Weighted cluster bounds for the spinless t–V model on a chain with four-rings and four sites per cell at n = 1/2

Spinless fermions move on an infinite one-dimensional lattice with sites A, B, C and D in each cell. Each cell's bonds, with the far end's cell offset in brackets, are of three types:
  α: A–B, A–B(1)
  β: A–C, A–C(1)
  γ: B–D
Coordination numbers are 4 for A, 3 for B, 2 for C, and 1 for D.

  H = Σ_bonds [−t T_ij + V q_i q_j],

with T_ij = c†_i c_j + h.c. and q_i = n_i − ½. Here t = 1 and V = 3. There are n = 1/2 fermions per site, or 2 per cell, and e is the ground-state energy per site. How well do clusters of 2 to 14 sites bound e from below?

Bounds are rounded outwards (lower ones down, upper ones up). Unless stated otherwise, gaps and percentages come from the printed numbers.

Single bonds. First write H as a sum of two-site operators h.
  α, 2 per cell (1 = A, 2 = B): h = −T_12 + 3 q_1 q_2. With N = 0 to 2 fermions the lowest levels are 0.75, −1.75 and 0.75.
  β, 2 per cell (1 = A, 2 = C): the same h as α.
  γ, 1 per cell (1 = B, 2 = D): the same h as α.
The minima add, so e ≥ [2 × (−1.75) + 2 × (−1.75) − 1.75]/4 = −2.1875.

Upper bounds come from trial states. Uncorrelated sites, filled at random, have energy 0. A Hartree–Fock state with about equal densities on equivalent sites gives e ≤ −1.15104. A matrix-product state of bond dimension 16 gives e ≤ −1.15570. A gap is the distance from a lower bound to −1.15570, relative to the energy 1.15570 gained over the uncorrelated sites.

Anderson's clusters. Averaging a ground state over the lattice's symmetries keeps its energy and gives equivalent terms equal means. So if a cluster operator h has the same total coefficient, for each type of term, as one cell of H, then 4e = ⟨h⟩, which is at least the lowest level λ of h over all sectors of particle number. Particle–hole symmetry makes a chemical potential unnecessary. A cluster's means refer to the lowest state of h, or to a mixture if there are several. Several clusters (I, II, …) may share h, and then their λ add. In equal sharing, each of them counts once for every symmetric copy that it has per cell. The table gives the lower bound on e when each total is shared equally, and when the shares are optimized. Sites are named by position, so B1 is site B of cell 1.
row | sites | shape | bonds | largest sector | equal weights | optimized | gap | seconds
(a) | A0 B0 C0; A0 B0 D0 | path; path | 1α 1β; 1α 1γ | 3 | −1.53453 | −1.51008 | 31% | <0.1
(b) | A0 B0 D0; A0 A1 C1 | path; path | 1α 1γ; 2β | 3 | −1.53453 | −1.53453 | 33% | <0.1
(c) | A0 B0 C0 D0 | path | 1α 1β 1γ | 6 | −1.51008 | −1.51008 | 31% | <0.1
(d) | A0 A1 B1 C1 D1 | 4-ring, one dangling site | 2α 2β 1γ | 10 | −1.23932 | −1.23932 | 7.2% | <0.1
(e) | A0 B0 A1 B1 C1 D1 | 4-ring, two dangling sites | 3α 2β 1γ | 20 | −1.33576 | −1.23932 | 7.2% | <0.1
(f) | A0 C0 A1 B1 C1 D1 | 4-ring, two dangling sites | 2α 3β 1γ | 20 | −1.26161 | −1.23048 | 6.5% | <0.1
(g) | A0 B0 C0 A1 B1 C1 D1 | 4-ring, three dangling sites | 3α 3β 1γ | 35 | −1.25486 | −1.19765 | 3.6% | 0.1
(h) | A0 A1 B1 C1 D1 A2 B2 C2 | two 4-rings, one dangling site | 4α 4β 1γ | 70 | −1.26239 | −1.17807 | 1.9% | 0.1
(i) | A0 A1 B1 C1 D1 A2 B2 C2 D2 | two 4-rings, two dangling sites | 4α 4β 2γ | 126 | −1.20514 | −1.17221 | 1.4% | 0.1
(j) | A0 B0 A1 B1 C1 D1 A2 B2 C2 D2 | two 4-rings, three dangling sites | 5α 4β 2γ | 252 | −1.24508 | −1.17221 | 1.4% | 0.5
(k) | A0 C0 A1 B1 C1 D1 A2 B2 C2 D2 | two 4-rings, three dangling sites | 4α 5β 2γ | 252 | −1.20838 | −1.17221 | 1.4% | 0.7
(l) | A0 A1 B1 C1 D1 A2 B2 C2 D2 A3 B3 C3 | three 4-rings, two dangling sites | 6α 6β 2γ | 924 | −1.22245 | −1.16298 | 0.63% | 2
(m) | A0 A1 B1 C1 A2 B2 C2 D2 A3 B3 C3 A4 B4 C4 | four 4-rings, one dangling site | 8α 8β 1γ | 3432 | −1.28781 | −1.16571 | 0.87% | 18
(n) | A0 C0 A1 B1 C1 D1 A2 B2 C2 D2 A3 B3 C3 D3 | three 4-rings, four dangling sites | 6α 7β 3γ | 3432 | −1.18940 | −1.16122 | 0.48% | 11
With equal weights (e), (f), (g), (h), (j), (k), (l) and (m) each lose to some smaller cluster. Optimized, (h) with 8 sites beats every equal-weight row. At equal size, optimized (n) beats (m) despite having fewer bonds.

Number the sites as listed, from 1. Row (a) has bonds α 12, β 13 in I and α 12, γ 23 in II. Its optimized weights round to
  h on I = −1.33 T_12 − 2 T_13 + 4 q_1 q_2 + 6 q_1 q_3.
  h on II = −0.67 T_12 − T_23 + 2 q_1 q_2 + 3 q_2 q_3.
With 0, 1, 2, … fermions the lowest levels are about 2.50, −4.025, −4.025, 2.50 on I; 1.25, −2.015, −2.015, 1.25 on II. The proved minima give e ≥ [−4.02548 − 2.01484]/4 = −1.51008.

Row (e) has bonds α 12 14 34, β 15 35, γ 46. Its optimized weights round to
  h = −T_14 − T_34 − T_15 − T_35 − T_46 + 3 q_1 q_4 + 3 q_3 q_4 + 3 q_1 q_5 + 3 q_3 q_5 + 3 q_4 q_6.
The levels are about 3.75, −1.98, −4.957, −4.957, −4.957, −1.98, 3.75. The proved minimum gives e ≥ −4.95725/4 ≥ −1.23932.

Row (f) has bonds α 14 34, β 12 15 35, γ 46. Its optimized weights round to
  h = −1.04 T_14 − 0.96 T_34 − 0.67 T_12 − 0.71 T_15 − 0.62 T_35 − T_46 + 4.17 q_1 q_4 + 1.83 q_3 q_4 − 0.52 q_1 q_2 + 4.76 q_1 q_5 + 1.76 q_3 q_5 + 3 q_4 q_6.
The levels are about 3.75, −2.08, −4.920, −4.922, −4.920, −2.08, 3.75. The proved minimum gives e ≥ −4.92194/4 ≥ −1.23049. A separate certificate, not shown, has less rounded coefficients, and its own minimum over all particle numbers gives −1.23048.

Row (i) has bonds α 13 23 27 67, β 14 24 28 68, γ 35 79. In its certificate, h is the sum over rows of the coefficient times the average of the operators.
operators | equal share | mean at equal shares (uncertified) | optimized coefficient, rounded
T_ij on α bonds, total −2:
  T_13, T_67 | 1/2 | 0.28 | −0.64
  T_23, T_27 | 1/2 | 0.20 | −1.36
T_ij on β bonds, total −2:
  T_14, T_68 | 1/2 | 0.55 | −0.6
  T_24, T_28 | 1/2 | 0.29 | −1.4
q_i q_j on α bonds, total 6:
  q_1 q_3, q_6 q_7 | 1/2 | −0.17 | 0.94
  q_2 q_3, q_2 q_7 | 1/2 | −0.16 | 5.06
q_i q_j on β bonds, total 6:
  q_1 q_4, q_6 q_8 | 1/2 | −0.22 | 0.35
  q_2 q_4, q_2 q_8 | 1/2 | −0.18 | 5.65
The terms that leave no choice add −(T_35 + T_79)/2 + 3(q_3 q_5 + q_7 q_9)/2.
The levels are about 3.75, −2.10, −3.17, −4.10, −4.689, −4.689, −4.10, −3.17, −2.10, 3.75. The proved minimum gives e ≥ −4.68884/4 = −1.17221. Equal weights let ⟨T_14⟩ exceed ⟨T_24⟩ by 0.26, and the optimum brings both to about 0.38.

Reweighting (i) gains 0.03293, or 67% of its gap at equal weights. By the unrounded bounds of separate runs, reweighting only q_i q_j gives 53% of that gain and only T_ij gives 46%.

The gap 0.01651 of (i) splits among the terms of H by the difference of their uncertified means:
term | coefficient per site | mean in the bound | in the best trial state | part of the gap
T_ij on α bonds | −0.5 | 0.2151 | 0.2064 | 0.0044
T_ij on β bonds | −0.5 | 0.3793 | 0.3177 | 0.0308
T_ij on γ bonds | −0.25 | 0.6540 | 0.5938 | 0.0151
q_i q_j on α bonds | 1.5 | −0.1572 | −0.1700 | −0.0192
q_i q_j on β bonds | 1.5 | −0.1998 | −0.2086 | −0.0132
q_i q_j on γ bonds | 0.75 | −0.2346 | −0.2365 | −0.0014

Result: −1.16122 ≤ e ≤ −1.15570, a gap of 0.48%. The lower bound comes from row (n), by a separate certificate that is not shown.